Pairing of 4 active neutrons in orbits of a spherical Nilsson potential: quasi-spin bounds

Above a frozen core, the model keeps six levels (2p3/2, 0i13/2, 1f5/2, 2p1/2, 1g9/2, 0i11/2) at ε = 0, 0.1, 0.8, 1.5, 4.8, 6.3 MeV, with room for Ω = 2, 7, 3, 1, 5, 6 time-reversed pairs. All 4 neutrons are paired (seniority 0). With p_j pairs in level j, and S₊ = Σ S_j₊ creating a pair in any state,
H = 0.2 p₂ + 1.6 p₃ + 3 p₄ + 9.6 p₅ + 12.6 p₆ − G S₊S₋, G = 0.25 MeV.
Bound the lowest energy E in this sector.

Bounds are rounded outwards (lower ones down, upper ones up), and the terms that go into them to the safe side. Gaps come from the printed numbers, unless stated otherwise.

The levels are quasi-spins 1, 7/2, 3/2, 1/2, 5/2, 3, with S_j₊S_j₋ = p_j(Ω_j − p_j + 1). The Fermi sea p = (2, 0, 0, 0, 0, 0) gives E ≤ 0 − 0.25·(2·1) = −0.5. The total quasi-spin is ≤ 12, so its Casimir gives S₊S₋ ≤ 2·23 = 46 and E ≥ 0 − 0.25·46 = −11.5. The state φ that attains 46 fills each level to 1/12, and has energy (1/12)·132.8 − 11.5 ≤ −0.43.

Two-level pieces. Write H as a sum of five pieces, each with one step of the spectrum and a share of G, so that E is at least the sum of their minima. With q pairs above level k, a piece is tridiagonal in q, for two quasi-spins that Perron–Frobenius makes maximal.
k | piece | quasi-spins | q | lowest ≥
1 | 0.2 q − 0.01 S₊S₋ | 1, 11 | 0 to 2 | −0.144
2 | 1.4 q − 0.05 S₊S₋ | 9/2, 15/2 | 0 to 2 | −1.282
3 | 1.4 q − 0.0375 S₊S₋ | 6, 6 | 0 to 2 | −1.080
4 | 6.6 q − 0.1475 S₊S₋ | 13/2, 11/2 | 0 to 2 | −4.358
5 | 3 q − 0.005 S₊S₋ | 9, 3 | 0 to 2 | −0.172
Piece 1 has diagonal (−0.02, −0.04, −0.02) and off-diagonal −0.01·(√44, √84). Shifted by 0.144, its pivots are 0.124, 0.0685, 0.0014 > 0.
Piece 2 has diagonal (−0.8, 0.2, 1.4) and off-diagonal −0.05·(√240, √252). Shifted by 1.282, its pivots are 0.482, 0.237, 0.026 > 0.
Piece 3 has diagonal (−0.825, 0.5, 1.975) and off-diagonal −0.0375·(√264, √264). Shifted by 1.080, its pivots are 0.255, 0.124, 0.064 > 0.
Summing all five, E ≥ −7.04.

Cooper pairs as bosons. Since p_j ≥ S_j₊S_j₋/Ω_j, Cauchy–Schwarz shows that each pair has at least the energy z, for any z < 0 with G Σ Ω_j/(2ε_j − z) ≤ 1. At z = −3.455 that sum is 0.25·(2/3.455 + 7/3.655 + 3/5.055 + 1/6.455 + 5/13.055 + 6/16.055) < 1, so E ≥ 2·(−3.455) ≥ −6.91.

Cauchy–Schwarz. With weights w = 0.1643, 0.4379, 0.1616, 0.0414, 0.0989, 0.0959 of sum 1, S₊S₋ ≤ Σ S_j₊S_j₋/w_j, so H ≥ Σ f_j(p_j) with convex f_j:
f₁ = −(0.25/0.1643) p(3 − p), increments −3.04, 0
f₂ = 0.2 p − (0.25/0.4379) p(8 − p), increments −3.80, −2.65, −1.51, −0.37, 0.77, 1.91, 3.05
f₃ = 1.6 p − (0.25/0.1616) p(4 − p), increments −3.04, 0.05, 3.15
f₄ = 3 p − (0.25/0.0414) p(2 − p), increments −3.04
f₅ = 9.6 p − (0.25/0.0989) p(6 − p), increments −3.04, 2.02, 7.07, 12.13, 17.18
f₆ = 12.6 p − (0.25/0.0959) p(7 − p), increments −3.04, 2.17, 7.39, 12.60, 17.81, 23.03
The 2 smallest increments end at −3.04 (next: −3.04) and give p = (1, 1, 0, 0, 0, 0), so E ≥ −3.044 − 3.797 + 0 + 0 + 0 + 0 ≥ −6.85.

Barta. No off-diagonal element of H is positive, so E is at least the least local energy Hψ/ψ of any ψ > 0. With the amplitude Π x_j^p_j on each placement of the 2 pairs, Hψ/ψ = Σ 2ε_j p_j − G[2 + (Σ p_j/x_j)(Σ (Ω_j − p_j) x_j)]. For x = 1, 0.94526, 0.6834, 0.53388, 0.26457, 0.21513, the five lowest of the 20 fillings p and the highest are
(0, 0, 0, 0, 2, 0): 19.2 − 0.25·(2 + 7.5595·13.28539) ≥ −6.408
(0, 0, 0, 0, 0, 2): 25.2 − 0.25·(2 + 9.2968·13.38427) ≥ −6.408
(2, 0, 0, 0, 0, 0): 0 − 0.25·(2 + 2·11.81453) ≥ −6.408
(0, 2, 0, 0, 0, 0): 0.4 − 0.25·(2 + 2.1159·11.92401) ≥ −6.408
(0, 0, 1, 1, 0, 0): 4.6 − 0.25·(2 + 3.3364·12.59725) ≥ −6.408
(1, 0, 0, 0, 0, 1): 12.6 − 0.25·(2 + 5.6484·12.5994) ≥ −5.692
So E ≥ −6.408.

The projected BCS state (S₁₊ + 0.95 S₂₊ + 0.68 S₃₊ + 0.53 S₄₊ + 0.26 S₅₊ + 0.21 S₆₊)²|0⟩/2! has a squared norm of about 51.8, the t² coefficient of (1 + t)² (1 + 0.9025 t)⁷ (1 + 0.4624 t)³ (1 + 0.2809 t) (1 + 0.0676 t)⁵ (1 + 0.0441 t)⁶. It has ⟨p⟩ ≈ 0.370, 1.18, 0.271, 0.0559, 0.0686, 0.0538 and, from unrounded values, Σ 2ε_j⟨p_j⟩ ≤ 2.17435 and ⟨S₊S₋⟩ ≥ 34.04521, so E ≤ 2.17435 − 0.25·34.04521 ≤ −6.3369. Barta's least and greatest local energies Hψ/ψ for a converged ψ > 0 (20 components, 20 ms) give −6.3377 ≤ E ≤ −6.3376, with ⟨p⟩ ≈ 0.372, 1.18, 0.274, 0.0562, 0.0666, 0.0523. That upper bound is a gain of 5.8376 MeV on the sea, of which this projected state misses 0.012%.

The column G = 0.25 gives the gap from each lower bound above to −6.3376, as a share of that gain. The other two use their own gains, and retuned, unrounded bounds.
method | G = 0.0625 | G = 0.25 | G = 1 | time
Casimir | 247% | 88% | 25% | <1 ms
two-level pieces | 51% | 12% | 1.3% | 0.1 s
bosons | 18% | 9.8% | 5.9% | 0.1 s
Cauchy–Schwarz | 16% | 8.8% | 5.9% | 80 ms
Barta | 2.4% | 1.2% | 0.22% | 0.2 s